Randomly cut springs in a harmonic zincblende lattice: the zero-point energy

Atoms of mass 1 (A) and 2 (B) on an infinite zincblende lattice of A and B atoms move in three dimensions. A spring along the unit vector d costs ½K(d·(x_i − x_j))², with K = 3 to first neighbours (2 springs per atom) and K = 1 to second neighbours (6 springs per atom). Independently, with probability 3/4, each spring is removed.
Bound the quantum ground-state energy per atom, e, with ħ = 1.

Bounds and ranges, including those in percent, are rounded outwards (lower ends down, upper ends up). Gaps and other percentages come from the printed bounds.

Let ξ = 1 or 0 be the factor on a spring's stiffness, so that ξ_k = ⟨ξᵏ⟩ = 1/4 for every k ≥ 1. With D the force-constant matrix in mass-weighted coordinates, e = ½ tr √D per atom. This is 3.4713 to 3.4725 if every ξ = 1, and 0 if every ξ = 0. It is jointly concave in the ξ's and, as a trace norm, jointly convex in their square roots. By Jensen's inequality, the uniform crystal with ξ = 1/4 gives e ≤ 1.737, and that with ξ = 1/16 = ⟨√ξ⟩² gives e ≥ 0.867. The latter is also the energy of two pure domains, up to rounding.

At most μ₀ = 2 modes per atom can have ω > 0. The moments μ_k = tr Dᵏ per atom are sums over closed walks on the springs. Staying on one has the weight K(1/m_i + 1/m_j), and stepping to another at the same atom ±K/m times the cosine of their angle. Using one spring j times brings a factor ξ_j:
μ₁ = 18ξ₁ = 9/2
μ₂ = (111/2)ξ₂ + 90ξ₁² = 39/2
μ₃ = (837/4)ξ₃ + (3159/4)ξ₁ξ₂ + (2619/8)ξ₁³ = 54675/512
μ₄ = (6969/8)ξ₄ + (7503/2)ξ₁ξ₃ + (24747/16)ξ₂² + (47859/8)ξ₁²ξ₂ + (21399/32)ξ₁⁴ = 5283879/8192

Now 2e sums ω over the modes, and μ_k sums ω²ᵏ. By Hölder's inequality, e ≤ ½√(μ₀μ₁) ≤ 1.500 and e ≥ ½√(μ₁³/μ₂) ≥ 1.080. Polynomials that are nonnegative for ω ≥ 0 and have no odd power beyond ω, summed over the modes, do better:
(ω − 1)²(ω − 2.5)²(ω² + 7ω + 14.75) = ω⁶ − 17ω⁴ + 138.1875ω² − 214.375ω + 92.1875 ≥ 0, so 428.75e ≤ 92.1875μ₀ + 138.1875μ₁ − 17μ₂ + μ₃, or e ≤ 1.357.
ω(ω − 1.5)²(ω − 2.5)²(316ω³ + 2528ω² + 7201ω + 7680) = 316ω⁸ − 5597ω⁶ + 36387.25ω⁴ − 129135.9375ω² + 108000ω ≥ 0, so 216000e ≥ 129135.9375μ₁ − 36387.25μ₂ + 5597μ₃ − 316μ₄, or e ≥ 1.228.

Such polynomials with n double roots need the moments up to μ_2n, and the best roots are Gauss nodes. The moments are exact, from an expansion in the fluctuations of ξ with the listed number of terms.
n | μ_2n/μ_(2n−1) | terms | e ≥ | e ≤ | gap/upper bound | seconds from n − 1 to n
2 | 6.04 | 12570 | 1.232 | 1.356 | 9.1% | 0.03
3 | 6.61 | 318030 | 1.275 | 1.335 | 4.5% | 0.8
In all, 1.275 ≤ e ≤ 1.335.

The random mixture lies 46.8% to 53.9% above two pure domains. At other probabilities, with n = 3:
probability | μ₁ | μ₂ | e ≥ | e ≤ | excess over domains
0.1 | 16.2 | 122.85 | 3.239 | 3.277 | 3.6% to 4.9%
0.25 | 13.5 | 92.25 | 2.897 | 2.948 | 11.2% to 13.3%
0.5 | 9 | 50.25 | 2.209 | 2.308 | 27.2% to 33.0%
0.9 | 1.8 | 6.45 | 0.5503 | 0.5587 | 58.4% to 61.0%